Bounds from closed walks for the mass-imbalanced Hubbard model on the hyperhoneycomb lattice at n = 1

Spin-½ electrons move on an infinite three-dimensional lattice with sites A, B, C and D in each cell. Each cell's bonds, with the far end's cell offset in brackets, are of two types:
  α (zigzag chains): A–B, C–D, B–A(1,0,0), D–C(0,1,0)
  β (between chains): B–C, D–A(0,0,1)
Each site has three bonds.

  H = Σ_bonds [−t↑ T↑_ij − t↓ T↓_ij] + Σ_sites U d_i,

with T↑_ij = c†_i↑ c_j↑ + h.c., T↓_ij = c†_i↓ c_j↓ + h.c., n_i = n_i↑ + n_i↓ and d_i = n_i↑ n_i↓. Here t↑ = 1, t↓ = 0.8 and U = 5. There is n = 1 electron per site, with any magnetization, and e is the ground-state energy per site. What do closed walks prove about e and ⟨d⟩?

Bounds are rounded outwards (lower ones down, upper ones up). Gaps come from the printed bounds.

The Langer–Mattis bound. The lattice is bipartite, with A and C on one side and B and D on the other, so averaging over particle–hole conjugation makes every ⟨n_iσ⟩ = ½. Then b_iσ = (2n_i,−σ − 1)c_iσ has {b, b†} = 1 and ⟨{c, b†}⟩ = 0, so c and b obey Pauli's principle as two orbitals would. Since d = (c†b + b†c)/4 + n_σ/2, H is quadratic in them apart from U/4 per site, and a level ε of the spin-up hopping matrix gives the block [[ε, 25/36], [25/36, 0]] for spin up and 0.8 times that for spin down, with U shared in the ratio of the hoppings. Filling the negative levels gives
  e ≥ 1.25 − avg √(0.81ε² + 1.5625),
where avg is the mean over that matrix's spectrum. The Fermi sea of the mean hopping in a staggered magnetic field ±Δ has ⟨d_i⟩ = ¼ − m_i², m_i being its staggered shift of ⟨n_i↑⟩. With |U|m² ≥ 2Δm − Δ²/|U|,
  e ≤ 1.25 + Δ²/5 − avg √(0.81ε² + Δ²).

At wave vector k the levels solve ε⁴ − (6 + 2 cos k₁ + 2 cos k₂)ε² + 5 + 4 cos k₁ + 4 cos k₂ − 2 cos k₃ + 2 cos(k₁ + k₂) − 2 cos(k₁ − k₃) + 2 cos(k₁ − k₂) − 2 cos(k₂ − k₃) − 2 cos(k₁ + k₂ − k₃) = 0. Let w count the walks of j steps to each site. Then Σw², averaged over the start, is M_2j = avg ε^2j.
  From A (and likewise B, C and D), by j:
    1: 1 on B(−1,0,0), D(0,0,−1), B. Σw² = 3.
    2: 3 on A; 1 on A(−1,0,0), C(−1,0,0), C(0,0,−1), C, C(0,1,−1), A(1,0,0). Σw² = 15.
    3: 5 on B(−1,0,0), D(0,0,−1), B; 1 on B(−2,0,0), D(−1,−1,0), D(−1,0,−1), D(−1,0,0), D(0,−1,−1), D(0,−1,0), B(0,0,−1), D, B(0,1,−1), D(0,1,−1), D(1,0,−1), B(1,0,0). Σw² = 87.
    4: 15 on A; 7 on 6 sites; 1 on 24 sites. Σw² = 543.
    5: 29 on 3 sites; 9 on 12 sites; 2 on 10 sites; 1 on 28 sites. Σw² = 3563.
    6: 87 on A; 47 on 6 sites; 13 on A(0,−1,0), A(0,1,0); 12 on 16 sites; 11 on 6 sites; 3 on 4 sites; 2 on 12 sites; 1 on 40 sites. Σw² = 24315.
So M_2 = 3, M_4 = 15, M_6 = 87, M_8 = 543, M_10 = 3563 and M_12 = 24315.

In x = ε², the square root has negative even derivatives and positive odd ones. So Gauss's quadrature overestimates its mean, and Radau's, with an extra node at x = 0, underestimates it.
  One Gauss node, at M_2: e ≥ 1.25 − √(0.81 × 3 + 1.5625) ≥ −0.7482.
  One Radau node, at M_4/M_2 = 5 with weight M_2²/M_4 = 0.6, and Δ = 2.1: 1.25 + 0.882 − (0.4) × 2.1 − (0.6)√(0.81 × 5 + 4.41) gives e ≤ −0.4531.
More nodes are zeros of the orthogonal polynomials P_(j+1) = εP_j − a_j P_(j−1), with a_j = 3, 2, 2, 2, 17/6, 197/102. Each sum is of weight × square root, and its bound is certified from unrounded values.
  Gauss, to M_6: x² − 7x + 6 = 0 at 1.00000 and 6.00000; 0.60000 × 1.54029 + 0.40000 × 2.53427 ≈ 1.93788, so e ≥ −0.6879.
  Radau, to M_8, Δ = 2.1: x² − 9x + 16 = 0 at 2.43845 and 6.56155; 0.25000 × 2.10000 + 0.46595 × 2.52688 + 0.28405 × 3.11847 ≈ 2.58820, so e ≤ −0.4562.
  Gauss, to M_10: 6x³ − 71x² + 215x − 102 = 0 at 0.58010, 4.09251 and 7.16072; 0.45625 × 1.42562 + 0.37753 × 2.20849 + 0.16622 × 2.71343 ≈ 1.93524, so e ≥ −0.6853.
  Radau, to M_12, Δ = 2.1: 51x³ − 702x² + 2714x − 2443 = 0 at 1.29057, 4.90138 and 7.57276; 0.16128 × 2.10000 + 0.38390 × 2.33567 + 0.35176 × 2.89484 + 0.10306 × 3.24714 ≈ 2.58829, so e ≤ −0.4562.
Walks of 16, 24 or 32 steps give −0.6850 ≤ e ≤ −0.4562, in <0.1 s. By Radau's rule the lower formula is at most −0.6849.

Anderson's bound instead spreads one cell of H − μN over equivalent terms of an operator h on the sites B001 C100 D100 A101 B101 C110, numbered from 1, and takes its lowest level over all particle numbers. Sites are named by position, so B100 is site B of cell (1,0,0). The best weights, at μ = 2.44, round to
  h = −3.2(T↓_14 + T↓_23 + T↓_36 + T↓_45)/4 − 1.6 T↓_34 − 4(T↑_14 + T↑_23 + T↑_36 + T↑_45)/4 − 2 T↑_34 + 1.64(d_1 + d_2 + d_5 + d_6)/4 + 18.36(d_3 + d_4)/2 − 0.66(n_1 + n_2 + n_5 + n_6)/4 − 9.1(n_3 + n_4)/2.
With 0, 1, 2, … electrons the lowest levels are about 0.00, −6.85, −11.05, −11.80, −12.36, −12.44, −12.531, −12.36, −12.20, −11.56, −10.73, −6.45, 0.48. The proved minimum gives e ≥ [−12.5312 + 2.44 × 4]/4 = −0.6928.
Below, U varies, and the best bounds' gap is relative to |upper bound|.
U | Langer–Mattis | cluster | upper bound | gap
1.25 | −1.1245 | −1.2724 | −1.0708 | 5.0%
2.5 | −0.9358 | −1.0369 | −0.7799 | 20%
5 | −0.6850 | −0.6928 | −0.4562 | 50%
10 | −0.4274 | −0.3618 | −0.2390 | 51%
20 | −0.2340 | −0.1740 | −0.1209 | 44%
The cluster is better at U = 10 and 20. At large U the two formulas tend to −4.86/|U| and −2.43/|U|.

Thus, at U = 5, −0.6850 ≤ e ≤ −0.4562. The lower bound comes from walks of 32 steps, by a separate certificate that is not shown. Since e is concave in U with slope ⟨d⟩, the chord to U = 10 gives ⟨d⟩ ≥ (−0.3618 + 0.4562)/5 ≥ 0.018, and that to U = 1.25 gives ⟨d⟩ ≤ (−0.4562 + 1.1245)/3.75 ≤ 0.179. Uncertified, the lower formula's slope is 0.077, and a mean-field state with about the energy of the upper bound has 0.080.